SU(4) electrons at fillings 1/3, 9/10 and 5/2 of a Landau level that is 90% n = 1 and 10% n = 0, with softened Coulomb repulsion

Electrons with four degenerate flavours on the infinite plane are confined to a Landau level that is 90% n = 1 and 10% n = 0, with ν particles per flux quantum. Lengths are in magnetic lengths ℓ, and energies in e²/ℓ. The Coulomb law is softened over a length 2. The pair potential is v(r) = 1/√(r² + 4), with transform v̂(k) = 2π exp(−2k)/k. The level's form factor is F = 1 − (9/20)x, with x = k². We bound ε, the least interaction energy per particle less the uniform mean field, over all flavour states, in this projected model.

Bounds are rounded outwards: lower ones and their terms down, and upper ones (the trial states' energies) up. Gaps and percentages come from the printed numbers.

The guiding centres Rⱼ have a structure factor s = ⟨|Σⱼ exp(ik·Rⱼ)|²⟩/N ≥ 0, averaged over angles and without the mean density's peak. Write x = k² and [f] = ∫s f exp(−x/2) dx. A particle has on average aₘ = 2ν − 2(−1)ᵐ + [Lₘ] ≥ 0 partners of relative angular momentum m, with Laguerre's Lₘ(x). Swapping a pair's flavours gives −(−1)ᵐ, so the SU(4) generators' structure factor, also nonnegative, has moments [Lₘ]′ = 15/2 − (5/4)aₘ for even m and −15/2 + (3/4)aₘ for odd m. Pairs of holes can't be negative in number either, so aₘ ≥ 20 − 40/ν for odd m and 12 − 24/ν for even m. With U = (1 − (9/20)x)² v̂/(4π), ε = ε₀ + [U]/2, where ε₀ = −½∫U exp(−x/2) dx = −0.174641, rounded down. Since s ≥ 0, any W ≤ U has [W] ≤ [U], and any Y ≥ 0 has [Y] ≥ 0. A certificate is a W whose moment the constraints bound from below. Interval arithmetic proves each inequality for all x > 0.

ν = 1/3.
W = 0.00037565L₀ − 0.000000075L₁ + 0.000418975L₂ + 0.000240525L₃ + 0.000051675L₄ + 0.000004625L₅ = 0.001091375 − 0.001789275x + 0.00149685x²/2 − 0.000493475x³/6 + 0.0000748x⁴/24 − 0.000004625x⁵/120 ≤ U
Y = 0.0000002L₀ − 0.0000001L₁ + 0.0000001L₂ − 0.0000001L₃ + 0.0000001L₄ − 0.0000001L₅ = 0.0000001 + 0.0000003x − 0.0000006x²/2 + 0.0000007x³/6 − 0.0000004x⁴/24 + 0.0000001x⁵/120 ≥ 0

x | 0.5 | 1 | 2.3 | 2.5 | 4 | 8.7 | 9.5 | 15
U | 0.1033 | 0.0205 | 0.00002 | 0.0002 | 0.0029 | 0.0039 | 0.0037 | 0.0018
W | 0.0004 | −0.00003 | 0.00002 | 0.0001 | 0.0014 | 0.0039 | 0.0035 | −0.0064
Y | 2×10⁻⁷ | 2×10⁻⁷ | 2×10⁻⁷ | 2×10⁻⁷ | 6×10⁻⁷ | 3×10⁻⁶ | 5×10⁻⁶ | 0.0001

So [W] − [Y]′ = 0.0011972 − 0.00218275ν + 0.0003759a₀ + 0.0004191a₂ + 0.0002406a₃ + 0.0000518a₄ + 0.0000047a₅, and ε ≥ −0.17465 + 0.00023 = −0.17442.

ν = 9/10. No short certificate was found that gains much.

ν = 5/2. No short certificate was found that gains much.

Upper bounds come from Hartree–Fock states with full flavours and one partly filled. Uniform occupation f of a flavour gives its particles fε₀.

State | ν = 1/3 | ν = 9/10 | ν = 5/2
uniform occupation | −0.0582 | −0.15717 | −0.15717
stripes | −0.1554 (period 5.4) | −0.16924 (period 7.5) | −0.17201 (period 5.3)
triangular Wigner crystal | −0.1637 | −0.17185 (of holes) | −0.17250
triangular crystal of 2-particle bubbles | −0.1617 | −0.16665 (of holes) | −0.17267
triangular crystal of 3-particle bubbles | −0.1525 | – | −0.17244

Optimized lower bounds follow, first from the pair constraints up to a given m, and last with one group of them left out.

Constraints | ν = 1/3 | ν = 9/10 | ν = 5/2 | Time
s ≥ 0 alone | −0.1747 | −0.17465 | −0.17465 | –
m ≤ 1 | −0.1747 | −0.17465 | −0.17465 | 0.05 s
m ≤ 3 | −0.1745 | −0.17465 | −0.17465 | 0.06 s
m ≤ 5 | −0.1745 | −0.17464 | −0.17465 | 0.07 s
m ≤ 7 | −0.1744 | −0.17464 | −0.17465 | 0.09 s
m ≤ 11 | −0.1744 | −0.17464 | −0.17465 | 0.1 s
m ≤ 15 | −0.1744 | −0.17464 | −0.17465 | 0.2 s
m ≤ 19 | −0.1744 | −0.17464 | −0.17465 | 0.2 s
m ≤ 19 without aₘ ≥ 0 | −0.1747 | −0.17465 | −0.17465 | –
m ≤ 19 without the flavour channel | −0.1744 | −0.17464 | −0.17465 | –
m ≤ 19 without hole pairs | – | – | −0.17465 | –

With gaps relative to the best trial energy:
At ν = 1/3, −0.1744 ≤ ε ≤ −0.1637 (6.5%); at maximal polarization, the pair constraints of the one partly filled flavour give no better bound.
At ν = 9/10, −0.17464 ≤ ε ≤ −0.17185 (1.6%); at maximal polarization, the pair constraints of the one partly filled flavour give ε ≥ −0.17234.
At ν = 5/2, −0.17465 ≤ ε ≤ −0.17267 (1.1%); at maximal polarization, the pair constraints of the one partly filled flavour give ε ≥ −0.17461.

The first amplitudes at the relaxations' optima are uncertified, and 0 means under 0.0005. They're left out for ν = 9/10 and ν = 5/2.

m | 0 | 1 | 2 | 3 | 4 | 5 | 6 | 7
pseudopotential Vₘ | 0.327 | 0.290 | 0.261 | 0.237 | 0.217 | 0.201 | 0.187 | 0.176
ν = 1/3: aₘ with pair constraints | 0 | 0.17 | 0 | 0 | 0 | 3.66 | 2.64 | 0
in the best trial state | 0 | 0.28 | 0 | 1.40 | 0 | 2.08 | 0 | 1.52